How much charge puts PO²²⁺'s 1sσ level at −200?

An electron in ℝ³ has H = −½Δ − λ(15/r_A + 8/r_B) in atomic units, with A and B fixed 0.15 apart. 1sσ is the lowest level with axial angular momentum 0. We enclose the coupling λ at which its energy is −200.

Bounds are rounded outwards (lower ones down, upper ones up), and the denominator ⟨P·WP⟩ is rounded down. Gaps come from the printed bounds.

Put ξ = (r_A+r_B)/0.15, η = (r_B−r_A)/0.15 and ψ = e^(−1.5ξ)P(ξ,η). Times 2r_Ar_B, the equation becomes LP = λWP, with W = 3.45ξ + 1.05η ≥ 2.4 and
LP = −(ξ²−1)(P_ξξ − 3P_ξ) − 2ξ(P_ξ − 1.5P) − (1−η²)(P_ηη − 2.25P) + 2ηP_η.
L is symmetric for the weight e^(−3ξ), under which ξ and η are independent, with ⟨ξ⟩ = 4/3, ⟨ξ²⟩ = 17/9, ⟨ξ³⟩ = 26/9, ⟨ξ⁴⟩ = 131/27, ⟨η²⟩ = 1/3, ⟨η⁴⟩ = 1/5, ⟨η⁶⟩ = 1/7, ⟨η⁸⟩ = 1/9 and ⟨η¹⁰⟩ = 1/11.

λ is the lowest eigenvalue of this problem, and Temple's bound needs a floor ρ under the second. The values of 1/λ are the eigenvalues of the attraction relative to −½Δ + 200. For one charge Z they are (1/20)Z times 1 (once), 1/2, 1/3, …, from hydrogen's levels at m = 0. By Weyl's inequality, the sum's second is at most A's second plus B's first. So 1/λ₂ ≤ (3/4)(1/2) + (2/5)(1), and ρ = 40/31 will do. Adding the two top ones already gives λ ≥ 20/23.

L acts as
L(1) = 2.25 + 3ξ − 2.25η²,
L(η) = 4.25η + 3ξη − 2.25η³,
L(η²) = −2 + 8.25η² + 3ξη² − 2.25η⁴,
L(η³) = −6η + 14.25η³ + 3ξη³ − 2.25η⁵,
L(ξ) = −3 + 0.25ξ + 6ξ² − 2.25ξη²,
so P = 9 + ξ + 7η + 6η² + 2η³ has LP = 5.25 + 27.25ξ + 17.75η + 6ξ² + 21ξη + 29.25η² + 15.75ξη² + 12.75η³ + 6ξη³ − 13.5η⁴ − 4.5η⁵ and WP = 31.05ξ + 9.45η + 3.45ξ² + 25.2ξη + 7.35η² + 20.7ξη² + 6.3η³ + 6.9ξη³ + 2.1η⁴.
Then ⟨P·LP⟩/⟨P·WP⟩ ≈ 1006.91/908.728, the mean, is between 1.108 and 1.1081, so λ ≤ 1.1081. The residual f = LP − 1.11WP is
5.25 − 7.2155ξ + 7.2605η + 2.1705ξ² − 6.972ξη + 21.0915η² − 7.227ξη² + 5.757η³ − 1.659ξη³ − 15.831η⁴ − 4.5η⁵.
Averaged over η, f² is about 115.33 − 231.83ξ + 158.06ξ² − 41.780ξ³ + 4.7111ξ⁴, and its exact coefficients give ⟨f²⟩ ≤ 6.95. The variance is at most ⟨f²/W⟩/⟨P·WP⟩, and W ≥ 2.4 puts that under 6.95/(2.4×908.728) ≤ 0.00319. Temple's bound, mean − variance/(ρ − mean), is λ ≥ 1.108 − 0.00319/(40/31 − 1.1081) ≥ 1.090.

Goerisch's device recovers what W ≥ 2.4 wastes: for any polynomial w, ⟨f²/W⟩ ≤ 2⟨fw⟩ − ⟨Ww²⟩ + ⟨(f−Ww)²⟩/2.4. From 2.90 at w = 0, the best w of degrees (0,1) in ξ and η gives 2.27 (λ ≥ 1.0942), (1,2) gives 1.65 (λ ≥ 1.0980), (1,4) gives 1.35 (λ ≥ 1.0998), (2,6) gives 1.20 (λ ≥ 1.1007) and (4,8) gives 1.17 (λ ≥ 1.1009).

At w = 0, dropping any term but the 9 from 9 + ξ + 7η + 6η² + 2η³ leaves [0.77, 1.16] without 7η, [0.71, 1.14] without 6η², [1.054, 1.112] without 2η³ and [1.069, 1.109] without ξ.

Lehmann's method maximizes Temple's bound over all P of given degrees in ξ and η, still with ρ = 40/31. The small w has the same degrees as P, and the large w, which the gap refers to, one more in ξ and two more in η. Each row raises whichever degree turns out to help more.
degrees | λ ≥ (small w) | λ ≥ (large w) | λ ≤ | gap/λ | time
(0,0) | 0.189 | 0.655 | 1.196 | 49% | 2 ms
(0,1) | 0.715 | 0.902 | 1.135 | 21% | 3 ms
(0,2) | 1.040 | 1.072 | 1.111 | 3.5% | 4 ms
(0,3) | 1.073 | 1.091 | 1.109 | 1.6% | 6 ms
(1,3) | 1.1019 | 1.1040 | 1.1068 | 0.25% | 20 ms
(1,4) | 1.10554 | 1.10612 | 1.10667 | 0.050% | 30 ms
(2,4) | 1.10643 | 1.10652 | 1.10664 | 0.011% | 60 ms
(2,5) | 1.106561 | 1.106601 | 1.106638 | 0.0033% | 80 ms
(3,5) | 1.1066249 | 1.1066305 | 1.1066366 | 0.00055% | 0.1 s

By scaling, charges 15 and 8 at the distance 0.15λ have the energy (−200)/λ². By the virial theorem, distance times energy falls as they part, so PO²²⁺ at 0.15 has 1sσ above (−200)/1.10663 ≥ −180.8.